The bottom of a frustrated band on an infinite chain of corner-sharing tetrahedra

The operator cᵢ† puts a particle on site i. H is the sum of h over all shifts of the site numbers by multiples of 3. Enclose the lowest one-particle energy E₀ for
  (a) h = (−2c₁†c₂ + c₁†c₃ + 2c₁†c₄ + 2c₂†c₃ − 2c₂†c₄ + 2c₃†c₄ + h.c.) − c₁†c₁
  (b) h = (−2c₁†c₂ − c₁†c₃ − 2c₁†c₄ − c₂†c₃ − c₂†c₄ + 2c₃†c₄ + h.c.) + c₂†c₂ + 2c₃†c₃
  (c) h = (c₁†c₂ + c₁†c₃ + 2c₁†c₄ + 2c₂†c₃ − 2c₂†c₄ − 2c₃†c₄ + h.c.) − c₃†c₃
  (d) h = (2c₁†c₂ + 2c₁†c₃ − c₁†c₄ + c₂†c₃ + c₂†c₄ + c₃†c₄ + h.c.) − c₁†c₁ − c₂†c₂ − c₃†c₃

Bounds are rounded outwards (lower ones down, upper ones up). Percentages come from the rounded numbers as printed.

(a) For amplitudes that gain a phase z = exp(ik) per cell, H becomes
  [−1 + 2z + 2z⁻¹, −2 − 2z⁻¹, 1 + 2z⁻¹]
  [−2 − 2z, 0, 2]
  [1 + 2z, 2, 0]
Making every hopping negative can only lower E₀, as replacing ψ by |ψ| shows. The least ratio Hψ/ψ of any positive ψ is then a lower bound (Barta). With all hoppings negative and z = 1, (7, 4, 4) goes to (−63, −36, −29), so E₀ ≥ −9.

With the true signs, and x = cos k in [−1, 1], the leading minors of H + 5.3 are
  4x + 4.3 ≥ 0.3, least at x = −1
  13.2x + 14.79 ≥ 1.59, least at x = −1
  8.76x + 10.687 ≥ 1.927, least at x = −1
The last is never negative and the others are positive, so by Sylvester's criterion E₀ ≥ −5.3. But det(H + 5.2) = 5.76x + 5.168 is −0.592 at x = −1, so a level lies below −5.2.

Hence −5.3 ≤ E₀ ≤ −5.2, a gap of 2.1% of the upper bound's depth below the spectrum's mean (at −1/3). Numerically (uncertified) E₀ ≈ −5.2243, so the lower bound has 76% of the slack.

(b) Now H(z) is
  [−2z − 2z⁻¹, −2 − z⁻¹, −1 + 2z⁻¹]
  [−2 − z, 1, −1]
  [−1 + 2z, −1, 2]
With all hoppings negative and z = 1, (9, 4, 4) goes to (−60, −27, −23), so E₀ ≥ −27/4 = −6.75.

With the true signs, the leading minors of H + 5.5 are
  −4x + 5.5 ≥ 1.5, least at x = 1
  −30x + 30.75 ≥ 0.75, least at x = 1
  −189x + 192.625 ≥ 3.625, least at x = 1
So E₀ ≥ −5.5. But det(H + 5.4) = −183.44x + 181.344 is −2.096 at x = 1, so a level lies below −5.4.

Hence −5.5 ≤ E₀ ≤ −5.4, a gap of 1.6% of the upper bound's depth below the spectrum's mean (at 1). Numerically E₀ ≈ −5.4373, so the lower bound has 63% of the slack.

(c) Now H(z) is
  [2z + 2z⁻¹, 1 − 2z⁻¹, 1 − 2z⁻¹]
  [1 − 2z, 0, 2]
  [1 − 2z, 2, −1]
With all hoppings negative and z = 1, (8, 5, 5) goes to (−62, −34, −39), so E₀ ≥ −39/5 = −7.8.

With the true signs, the leading minors of H + 6.4 are
  4x + 6.4 ≥ 2.4, least at x = −1
  29.6x + 35.96 ≥ 6.36, least at x = −1
  153.44x + 156.584 ≥ 3.144, least at x = −1
So E₀ ≥ −6.4. But det(H + 6.3) = 147.96x + 147.157 is −0.803 at x = −1, so a level lies below −6.3.

Hence −6.4 ≤ E₀ ≤ −6.3, a gap of 1.7% of the upper bound's depth below the spectrum's mean (at −1/3). Numerically E₀ ≈ −6.3209, so the lower bound has 79% of the slack.

(d) Now H(z) is
  [−1 − z − z⁻¹, 2 + z⁻¹, 2 + z⁻¹]
  [2 + z, −1, 1]
  [2 + z, 1, −1]
With all hoppings negative and z = 1, (8, 5, 5) goes to (−54, −34, −34), so E₀ ≥ −34/5 = −6.8.

With the true signs, the leading minors of H + 6 are
  −2x + 5 ≥ 3, least at x = 1
  −14x + 20 ≥ 6, least at x = 1
  −80x + 80 ≥ 0, least at x = 1
So E₀ ≥ −6. The determinant reaches 0. The bounds meet, so E₀ = −6.